Two bosons and an impurity in a one-dimensional trap

Two identical bosons A of mass 1 and an atom B of mass 4 move on a continuous line, each in a harmonic trap with ħ = ω = 1. Pairs repel by gδ(x − x′), with g(AA) = 0 and g(AB) = 2. E is the second level of even parity of the internal motion, without the centre of mass's ½.

Bounds are rounded outwards (lower ones down, upper ones up). Gaps come from the printed numbers.

In mass-scaled coordinates this is a plane oscillator, where a pair of reduced mass μ makes a δ line of strength γ = g√μ: 2√(4/5) = 1.7889 for AB. Each ordering fills a wedge of angle φ, with cos²φ = (1/2) × (4/5)/1² = 2/5 (50.768°) for AAB and cos²φ = (4/5) × (4/5)/4² = 1/25 (78.463°) for ABA. Free levels are 1, 3, 3, 5, 5, 5, 7, 7, …, and hard cores on all three pairs give 1 + 180°/50.768° in AAB, so 3 ≤ E ≤ 4.546.

In the free states with (2, 0) and (0, 2) quanta along and across AA, √π V = 2 × 1.7889 × [[17/50, 9/25], [9/25, 11/25]] ≈ [[1.216, 1.288], [1.288, 1.574]], with eigenvalues 0.095 and 2.695, so first order estimates 3 + 0.095/√π = 3.054.

Weinstein weakens each line by letting it act on only n Hermite modes. With G their free resolvent, each negative eigenvalue of 1/γ + G(ε) is a level lifted above ε. One mode for each line lifts this level by less than 0.01.

Rayleigh–Ritz with polynomials in each wedge's polar coordinates gives upper bounds. Gaps are relative to the shift from 3, about 0.0527.
n | trial functions | lower | upper | gap | time
1 | 6 | 3.00 | 3.60 | 1139% | 20 ms
2 | 15 | 3.0516 | 3.0531 | 2.8% | 20 ms
4 | 45 | 3.05254 | 3.05266 | 0.23% | 30 ms
8 | 91 | 3.052634 | 3.052658 | 0.046% | 30 ms
16 | 191 | 3.0526514 | 3.0526575 | 0.012% | 60 ms
32 | 305 | 3.0526556 | 3.0526575 | 0.0036% | 0.14 s
So 3.0526556 ≤ E ≤ 3.0526575.

The same methods enclose the other low levels of this symmetry.
level | free | bounds (lower at n = 8) | all cores hard
lowest | 1 | [2.08795, 2.08886] | 1 + 180°/78.463° ≈ 3.294 in ABA
third | 3 | [3.9453, 3.9475] | 3 + 180°/78.463° ≈ 5.294 in ABA
fourth | 5 | [5.042818, 5.042864] | 3 + 180°/50.768° ≈ 6.546 in AAB
fifth | 5 | [5.65617, 5.65629] | 5 + 180°/78.463° ≈ 7.294 in ABA
sixth | 5 | [5.8547, 5.8580] | 1 + 540°/78.463° ≈ 7.882 in ABA

Scaling all couplings:
g(AB) | lower at n = 16 | upper
0.2 | 3.0053589 | 3.0053590
1 | 3.0267296 | 3.0267309
4 | 3.098160 | 3.098182
20 | 3.227827 | 3.227880